Freezing one spin at a time: a lower bound for a six-site cluster with 11 bonds in the Hubbard model

The six sites have one orbital each, and the 11 bonds are 1–2–3–4–5–6, 1–4, 1–6, 2–5, 2–6, 3–5 and 3–6. The Hamiltonian is H = −t Σ hᵢⱼ + U Σ nᵢ↑nᵢ↓, where hᵢⱼ = Σσ (c†ᵢσ cⱼσ + h.c.) hops along a bond. Here t = 1 and U = 8, so energies are in units of t.

We bound E₀, the lowest energy of this finite lattice model with four electrons, from below using only 6×6 matrices.

Bounds are rounded outwards (lower ones down, upper ones up), unless marked “about”. Gaps and percentages come from the printed numbers.

The one-electron levels are −3.732, −0.414, −0.268, 1 (twice) and 2.414, so four free electrons close a shell below a gap of 0.146. Minimizing the one-body part and the interaction separately gives about −8.29. From above, the best determinant found, which breaks spin symmetry with |n↑ − n↓| up to 0.87, gives −5.246 and a numerical eigenvector of spin 0 over 225 determinants gives E₀ ≤ −6.214, a correlation energy of 0.968.

Every multiplet has a state with two electrons of each spin. Write H = H↑ + H↓, where H↑ has the up spins' one-body terms and half of the interaction. The down electrons don't move in H↑ (a Falicov–Kimball model), so its minimum is found by freezing them on two sites, raising those by 4, and filling the lowest two levels. H↓ has the same minimum. There are 15 patterns, in 5 symmetry classes, and all were bounded in interval arithmetic in <0.01 s. A bond is cut if just one of its ends holds a frozen electron.

frozen on | equivalent patterns | bonds cut | moving electrons there | energy ≥
{1, 3} | 4 | 7 | 0.11 | −3.3161
{1, 2} | 4 | 5 | 0.10 | −3.1834
{3, 5} | 2 | 6 | 0.11 | −3.1538
{2, 3} | 4 | 6 | 0.14 | −2.9033
{1, 4} | 1 | 4 | 0.14 | −2.7662

With {1, 3} frozen, the filled levels are −2.987 and −0.329, and the next is 1.000. No pattern cuts more than its seven bonds. Before rounding, the filled levels add up to the table's first energy, so E₀ ≥ 2×(−3.3161) = −6.6322. That closes 80% of the distance from −8.29 to the upper bound and leaves 43% of the correlation energy.

Nothing yet makes the frozen and the moving electrons share one density, as the two spins do at Sᶻ = 0 in any multiplet. Adding Σ wᵢ(nᵢ↑ − nᵢ↓) to H↑ and subtracting it from H↓ leaves H unchanged, and keeps the halves mirror images. A moving electron now pays wᵢ and a frozen one −wᵢ. The table gives mean densities per spin and site for the pattern above, each rounded on its own, and tuned values of w, with w₁ = 0.

equivalent sites | frozen | moving | trial state | w
1, 4 | 1/2 | 0.40 | 0.42 | 0
2, 3, 5, 6 | 1/4 | 0.30 | 0.29 | 0.13

lowest patterns now | bonds cut | filled levels' sum ≥ | Σw over the pattern | energy ≥
{3, 5} | 6 | −3.0331 | 0.26 | −3.2931
{1, 3} | 7 | −3.1606 | 0.13 | −3.2906
{1, 2} | 5 | −3.0210 | 0.13 | −3.1510
{2, 3} | 6 | −2.7627 | 0.26 | −3.0227
{1, 4} | 4 | −2.5247 | 0 | −2.5247

So E₀ ≥ 2×(−3.2931) = −6.5862, and the gap shrinks by 11%, to 38% of the correlation energy. For other U and electron numbers N the same steps give:

U | N | a lowest pattern at w = 0 | bonds cut | E₀ ≥ | with tuned w | E₀ ≤ (determinant)
−4 | 4 | {1, 3} | 7 | −13.337 | −13.266 | −12.288
0.5 | 4 | {1, 3} | 7 | −8.054 | −8.044 | −7.970
2 | 4 | {1, 3} | 7 | −7.625 | −7.595 | −7.283
4 | 4 | {1, 3} | 7 | −7.202 | −7.161 | −6.503
16 | 4 | {1, 3} | 7 | −6.042 | −6.001 | −4.069
8 | 2 | {1} | 3 | −7.037 | −6.698 | −6.075
8 | 6 | {1, 3, 5} | 9 | −3.248 | −3.248 | −2.070
8 | 8 | {1, 3, 4, 5} | 6 | 10.218 | 10.287 | 11.204
8 | 10 | {1, 2, 3, 4, 5} | 4 | 27.504 | 27.745 | 28.348